Onsager's lower bound for Rn⁴⁴⁺

Rn⁴⁴⁺ (molybdenum-like radon) has 42 electrons and a fixed nucleus, with H = Σᵢ(−½∇ᵢ² − 86/rᵢ) + W (continuum, nonrelativistic, atomic units), where W sums 1/rᵢⱼ over 861 pairs. Bound its lowest energy E by replacing W with a one-electron potential.

Bounds are rounded outwards (lower ones down, upper ones up). Gaps and percentages come from the printed numbers.

The Hartree–Fock determinant [Kr] 4d⁶ ⁵D gives E ≤ −20602. Its repulsion, 4324, is a spherical Hartree energy of 4630 less X = 306 for exchange and self-interaction. Dropping W leaves hydrogenic shells with 2, 8, 18 and 14 electrons, so E ≥ −86²(2/2 + 8/8 + 18/18 + 14/32) ≥ −25424.

Smear each electron into a unit cloud ∝ exp(−|x − xᵢ|²/s²). By Newton's theorem two clouds repel by at most 1/rᵢⱼ, and the 42 clouds minus any screening charge σ have positive Coulomb energy, a square that we drop. If σ is a sum of Gaussians with charges q and radii a,

W ≥ Σᵢu(rᵢ) − D,  u(r) = Σq erf(r/√(a² + s²))/r − 1/(√(2π)s),  D = ΣΣqq′/√(π(a² + a′²)).

The electrons are now independent, so E is at least the sum of the 42 lowest levels of −½∇² − 86/r + u, less D. One Gaussian, with q = 36.7, a = 0.13 and s = 0.04, makes u = 36.7 erf(r/√0.0185)/r − 1/(0.04√(2π)) and D = 36.7²/(0.13√(2π)) ≤ 4133.32. Sturm counts bound the levels from below, per electron: 1s² −3405.71, 2s² −657.80, 2p⁶ −650.39, 3s² −217.73, 3p⁶ −209.45, 3d¹⁰ −190.33, 4s² −111.92, 4p⁶ −108.12, 4d⁶ −100.15, so E ≥ −17098.28 − 4133.32 ≥ −21232.

Mean radii run from 0.018 to 0.36, so let each electron take, at each r, the allowed s that makes u largest. Each row refits the parameters (the first four rows start from the later ones), and its gap is measured from −20602.

Gaussians in σ | total charge | allowed widths | E ≥ | gap | gap/X | seconds
1 | 36.7 | 0.04 | −21232 | 630 | 2.06 | 0.6
4 | 42.05 | 0.036 | −21100 | 498 | 1.63 | 0.6
4 | 42.1 | 0.023, 0.063 | −20965 | 363 | 1.19 | 0.7
4 | 42.17 | 0.019, 0.042, 0.098 | −20927 | 325 | 1.06 | 0.7
1 | 35.6 | all | −21103 | 501 | 1.64 | 0.4
2 | 40.2 | all | −20913 | 311 | 1.02 | 0.5
3 | 41.6 | all | −20892 | 290 | 0.948 | 1
4 | 41.9 | all | −20890 | 288 | 0.941 | 2

Of the first row's gap, more Gaussians alone remove 21%, free widths alone 20%, and both 54%.

With the single width 0.036, (q, a) = (0.95, 0.041), (4.6, 0.048), (16.3, 0.11), (20.2, 0.28) gives D ≤ 4342.13 and, per electron, the lower bounds 1s² −3368.82, 2s² −644.92, 2p⁶ −632.23, 3s² −216.07, 3p⁶ −207.85, 3d¹⁰ −189.65, 4s² −103.82, 4p⁶ −99.96, 4d⁶ −92.17, so E ≥ −16757.02 − 4342.13 ≥ −21100.

The last row's (q, a) = (1.7, 0.017), (5.6, 0.047), (16.4, 0.12), (18.2, 0.3) gives D ≤ 4484.55 (the unrounded sum of self-energies near 67.8, 266, 894, 440 and cross terms near 215, 260, 116, 804, 379, 1042). At a few radii, with one term for each Gaussian and the smeared electron's self-energy last, adding the terms as rounded:

r | best s | u(r) | screened charge 86 − ru
0.01 | 0.012 | 86 + 128 + 153 + 68 − 33 = 402 | 82.0
0.02 | 0.014 | 68 + 122 + 152 + 68 − 28 = 382 | 78.4
0.05 | 0.023 | 33.5 + 92.2 + 143.4 + 67.6 − 17.3 = 319.4 | 70.0
0.1 | 0.038 | 17.0 + 54.9 + 121.2 + 65.5 − 10.5 = 248.1 | 61.2
0.2 | 0.067 | 8.5 + 28.0 + 78.8 + 58.5 − 6.0 = 167.8 | 52.4
0.5 | 0.18 | 3.40 + 11.20 + 32.76 + 34.83 − 2.22 = 79.97 | 46.0
1 | 0.42 | 1.70 + 5.60 + 16.38 + 18.09 − 0.95 = 40.82 | 45.2

Its lowest levels, beside those of the bare nucleus:

subshell | electrons | −86²/2n² | level ≥ | running sum
1s | 2 | −3698 | −3311.91 | −6623.82
2s | 2 | −925 | −634.45 | −7892.72
2p | 6 | −925 | −616.68 | −11592.80
3s | 2 | −411 | −212.70 | −12018.20
3p | 6 | −411 | −204.11 | −13242.86
3d | 10 | −411 | −187.92 | −15122.06
4s | 2 | −231 | −98.10 | −15318.26
4p | 6 | −231 | −94.16 | −15883.22
4d | 6 | −231 | −86.98 | −16405.10

So E ≥ −16405.10 − 4484.55 ≥ −20890, and the gap of 288 is 1.4% of the upper bound's size and 6.7% of the repulsion. Deleting each Gaussian in turn, without refitting, costs 63, 298, 993 and 456.

Evaluating each step in the determinant splits the gap (uncertified):

source | first row | last row
smearing | 278.8 | 126.8
square: clouds about their spherical mean | 218.0 | 158.7
square: that mean minus σ | 120.9 | 0.3
the rest: orbital relaxation, mesh and rounding | 12.3 | 2.2

The hole energy, u minus the potential of σ, stands in for exchange. Per electron:

orbital | ⟨r⟩ | s there | exchange | hole energy | ratio
1s | 0.018 | 0.014 | −30.3 | −46.2 | 1.5
2s | 0.074 | 0.030 | −12.5 | −21.7 | 1.7
2p | 0.062 | 0.027 | −12.5 | −24.2 | 1.9
3s | 0.18 | 0.060 | −6.14 | −11.2 | 1.8
3p | 0.17 | 0.057 | −6.01 | −11.9 | 2.0
3d | 0.15 | 0.051 | −5.82 | −12.6 | 2.2
4s | 0.36 | 0.12 | −3.04 | −5.84 | 1.9
4p | 0.36 | 0.12 | −2.81 | −5.99 | 2.1
4d | 0.35 | 0.12 | −2.70 | −6.11 | 2.3

Summed over the determinant's electrons, hole energies overshoot exchange by 32, 89, 113 and 45 in shells n = 1, 2, 3 and 4. The gap is 3.4 times the 4d orbital's binding energy, 84.9, far too coarse for ionization energies.